One electron on the bare nuclei of H₄FNSi (SMILES N[SiH2]F)

The 7 nuclei of H₄FNSi are fixed by this idealized Z-matrix, in bohr and degrees:
N1
Si2 N1 3.2
F3 Si2 3 N1 105
H4 N1 1.9 Si2 107 F3 −55
H5 N1 1.9 Si2 107 F3 55
H6 Si2 2.8 N1 108 H4 −175
H7 Si2 2.8 N1 108 H4 60
One nonrelativistic electron in ℝ³ has H = −½Δ − Σ Zᵢ/rᵢ in atomic units. We enclose the deepest levels of this ion, H₄FNSi³³⁺.

Bounds are rounded outwards (lower ones down, upper ones up). Percentages come from the printed numbers.

Near a nucleus Z, the other 6 attract by Φ + U₁ + U₂ + …, where the multipole Uₗ has the angular mean square (Mₗrˡ)²/(2l+1), so M₁ is the field. Its 1s level should be near e = −Z²/2 − Φ. Distances are shown rounded, but all sums use them unrounded.
Si2: Φ = 7/3.2 + 9/3 + 2×1/4.17 + 2×1/2.8 ≈ 6.381, so e ≈ −104.381. The fields, 1.0 from F3, 0.68 from N1, 0.13 from H6, 0.13 from H7 and 2 more, combine to M₁ = 0.991; M₂ = 0.262 and M₃ = 0.167.
F3: Φ = 7/4.92 + 14/3 + 2×1/5.12 + 1/4.82 + 1/4.69 ≈ 6.901, so e ≈ −47.401. The fields, 1.6 from Si2, 0.29 from N1, 0.045 from H7, 0.043 from H6 and 2 more, combine to M₁ = 1.91; M₂ = 0.556 and M₃ = 0.173.

Cutting space into disjoint balls and their exterior, with Neumann conditions, lowers every level. For a nucleus alone in a ball of radius d, the slopes of hydrogen's regular s and p solutions at Zd give floors, in units of Z²: Si (d = 0.9) has its first two levels above −0.501×196 and −0.129×196; F (d = 1.1) has its first two levels above −0.501×81 and −0.142×81; N (d = 0.7) has no level under −0.508×49; H (d = 0.6) has no level under −2.557. In N1's ball the others attract by at most Σ Z/(distance − 0.7) ≈ 14/2.5 + 9/4.22 + 2×1/1.2 + 2×1/4.16, which rounds up to 9.9. The exterior's potential is harmonic, so it is lowest on some ball's surface. For each ball, here are that attraction, the floors under its first two levels, and the floor under the potential on its surface.
ball | others | first | second | surface
N1 | 9.9 | −34.8 | – | −19.9
Si2 | 9.0 | −107.2 | −34.3 | −24.6
F3 | 10.3 | −50.9 | −21.9 | −18.5
H4 (the worst H) | 12.2 | −14.8 | – | −13.9
So at most 2 levels lie under ρ = −34.8, set by N1's first level, and the ground energy is at least −107.2, against −578 for the united atom. The balls tried give no ρ a full hartree above the 1s levels of N, so those aren't enclosed.

With that count, Temple's lower bound lies about σ²/(−34.8 − e) under the energy of a trial function with variance σ². A plain 1s has σ² ≈ M₁²/Z² + 9M₂²/2Z⁴ + 45M₃²/Z⁶. The factor 1 + Σ Uₗ(1/(lZ²) + r/((l+1)Z)), over l ≤ L, cancels those multipoles and gains about 9M₁²/4Z⁴ + 15M₂²/2Z⁶ + 525M₃²/8Z⁸.
Si2: σ² ≈ 0.991²/196 + 0.262²/8537 + 0.167²/167323 ≈ 0.0050, and with every remainder bounded it is at most 0.0051, costing 0.0051/69.6 = 7.3×10⁻⁵. Polarizing gains 5.8×10⁻⁵ + 6.8×10⁻⁸ + 1.2×10⁻⁹, and leaves σ² ≤ 8.4×10⁻⁶, 2.0×10⁻⁷, 2.6×10⁻⁸ for L = 1, 2, 3.
F3: σ² ≈ 1.91²/81 + 0.556²/1458 + 0.173²/11810 ≈ 0.045, and with every remainder bounded it is at most 0.046, costing 0.046/12.6 = 0.0037. Polarizing gains 0.0013 + 4.4×10⁻⁶ + 4.6×10⁻⁸, and leaves σ² ≤ 0.00030, 1.6×10⁻⁵, 1.3×10⁻⁵ for L = 1, 2, 3.

Lehmann's method treats the 2 functions together: if (H−λ)(H−ρ) is negative on the span of m of them, m levels lie between λ and ρ. Terms between sites are bounded by Cauchy–Schwarz. This and Ritz's upper bounds take 0.2 s of interval arithmetic. The table has each level's enclosure without polarization, its widths before rounding as L grows, and the best enclosure.
level | near | L=0 | widths at L=1, 2, 3 | best | width/Φ
1 | Si2 | [−104.381250, −104.381176] | 1×10⁻⁷, 3×10⁻⁹, 3×10⁻¹⁰ | [−104.381234376, −104.381234374] | 3×10⁻⁸%
2 | F3 | [−47.4044, −47.4007] | 2×10⁻⁵, 1×10⁻⁶, 8×10⁻⁷ | [−47.4020235, −47.4020226] | 1×10⁻⁵%

To more digits F3's e is in [−47.4007634, −47.4007633], so level 2 lies between 0.00125 and 0.00127 below it. The balls' −107.2 was 2.7% too low.